Partition function of an Ising antiferromagnet on a prism over a 9-gon

Spins σ = ±1 on sites a to r have H = −ΣJσσ′ over 27 bonds.
J = −1: ai, aj, bc, bk, cd, cl, dm, ef, fo, gh, hi, ir, jk, lm, mn, no, op, pq, qr
J = −2: ab, de, en, fg, gp, hq, jr, kl
Bound ln Z at kT = 2.

Bounds are rounded outwards (lower ones down, upper ones up), and the gaps between them come from the printed numbers.

As a trial state, keep only the tree ab, aj, bk, cl, de, dm, en, fg, fo, gp, hi, hq, ir, jr, kl, no, pq. Correlations multiply along it, with t₁ = tanh(1/2) = 0.4621 and t₂ = tanh(1) = 0.7616, so the other bonds' J⟨σσ⟩ are: ai via jr, t₁²t₂; bc via kl, t₁²t₂; cd via lkbajrihqpgfone, −t₁⁸t₂⁸; ef via no, t₁²t₂; gh via pq, t₁t₂²; jk via ab, t₁²t₂; lm via kbajrihqpgfoned, −t₁⁸t₂⁸; mn via de, t₁t₂²; op via fg, t₁t₂²; qr via hi, t₁²t₂. Gibbs–Bogoliubov adds (5t₁²t₂ + 3t₁t₂² − 2t₁⁸t₂⁸)/T to 18 ln 2 + 8 ln cosh(1) + 9 ln cosh(1/2), so ln Z ≥ 17.836. Retuning the tree's correlations gives 18.453, with fo moving most, to −0.83.

If a random tree contains each bond with probability ρ, then H is the mean of tree models with couplings J/ρ, and convexity bounds ln Z from above. With the two trees
ab, ai, bc, de, dm, fg, gp, hq, ir, jk, jr, kl, lm, no, op, pq, qr
ab, aj, bk, cd, cl, de, ef, en, fg, fo, gh, gp, hi, hq, jr, kl, mn
equally likely, ln Z ≤ 18 ln 2 + (33/2) ln cosh(1) + (1/2) ln cosh(2) ≤ 20.297. Weighting all spanning trees by Π|J| makes ρ = |J| times the effective resistance: it runs from about 0.52 on fo to about 0.79 on kl. The unrounded values give 20.407.

Any n sites can hold Σρ ≤ n − 1, and within that limit the best ρ evens out |J|/ρ. The densest part is the whole graph, with Σ|J| = 35 for 17 tree bonds. So ln Z ≤ 18 ln 2 + 17 ln cosh(35/34) ≤ 20.235, whatever the signs.

Splitting Z by the relative signs of some spins merges them into one, which feels the sum of their fields. Each line bounds one branch's ln Z with its own best ρ, after any constant ΣJσσ′/T among the merged spins.
c = m: field −b − 2d − 2l − n; 17 ln 2 + 3 ln cosh(7/6) + 13 ln cosh(14/13) ≤ 19.8981
c = −m: field −b + n; 17 ln 2 + 11 ln cosh(1) + 5 ln cosh(9/10) ≤ 18.3543
c = m = k: field −2b − 2d − j − 4l − n; 16 ln 2 + ln cosh(2) + 3 ln cosh(7/6) + 11 ln cosh(12/11) ≤ 19.665
c = m = −k: field −2d + j − n; 16 ln 2 + 3 ln cosh(7/6) + 11 ln cosh(1) ≤ 17.561
c = −m = k: field −2b − j − 2l + n; 16 ln 2 + 13 ln cosh(27/26) + 2 ln cosh(1) ≤ 17.982
c = −m = −k: field j + 2l + n; 16 ln 2 + 11 ln cosh(1) + 4 ln cosh(7/8) ≤ 17.231
c = m = k = a: field −4b − 2d − i − 2j − 4l − n; 15 ln 2 + 2 ln cosh(2) + 3 ln cosh(7/6) + 9 ln cosh(10/9) ≤ 19.4332
c = m = k = −a: field −2d + i − 4l − n; 15 ln 2 + ln cosh(2) + 3 ln cosh(7/6) + 9 ln cosh(1) ≤ 17.3245
c = m = −k = a: field −2b − 2d − i − n; 15 ln 2 + 3 ln cosh(7/6) + 10 ln cosh(1) ≤ 16.4333
c = m = −k = −a: field 2b − 2d + i + 2j − n; 15 ln 2 + 3 ln cosh(7/6) + 9 ln cosh(10/9) + ln cosh(1) ≤ 17.2169
c = −m = k = a: field −4b − i − 2j − 2l + n; 15 ln 2 + ln cosh(2) + 11 ln cosh(23/22) + 2 ln cosh(1) ≤ 17.7469
c = −m = k = −a: field i − 2l + n; 15 ln 2 + 10 ln cosh(1) + 3 ln cosh(5/6) ≤ 15.6746
c = −m = −k = a: field −2b − i + 2l + n; 15 ln 2 + 11 ln cosh(1) + 3 ln cosh(5/6) ≤ 16.1084
c = −m = −k = −a: field 2b + i + 2j + 2l + n; 15 ln 2 + 11 ln cosh(23/22) + 3 ln cosh(1) ≤ 16.8556
The table sums Z over these branches and those of further splits, giving each its own retuned tree for the lower bound. The spins are picked greedily for the upper bound, in an untimed search. Gaps are relative to ln Z − 18 ln 2, which by enumeration is 6.581.
spins merged | ln Z ≥ | ln Z ≤ | gap | time
cm | 18.459 | 20.092 | 25% | 0.2 s
cmk | 18.629 | 19.999 | 21% | 0.4 s
cmka | 18.672 | 19.904 | 19% | 0.6 s
cmkar | 18.791 | 19.821 | 16% | 1 s
cmkare | 18.848 | 19.755 | 14% | 2 s
cmkareo | 18.948 | 19.686 | 11% | 3 s
cmkareoq | 19.018 | 19.445 | 6.5% | 4 s

Of nine rings of 4 bonds, none is frustrated. Enumeration gives the levels −31 (×8), −29 (×22), −27 (×22), −25 (×54), … and ln Z = 19.058. Bethe's choice ρ = 1 gives 18.229, which the bounds already show to be too low. At other temperatures, without branching, ln Z is bounded as follows.
T | tree ≥ | exact | reweighted ≤
8 | 12.79 | 12.88 | 13.04
4 | 13.80 | 14.11 | 14.64
1 | 32.69 | 33.45 | 35.97
1/2 | 63.38 | 64.13 | 70.70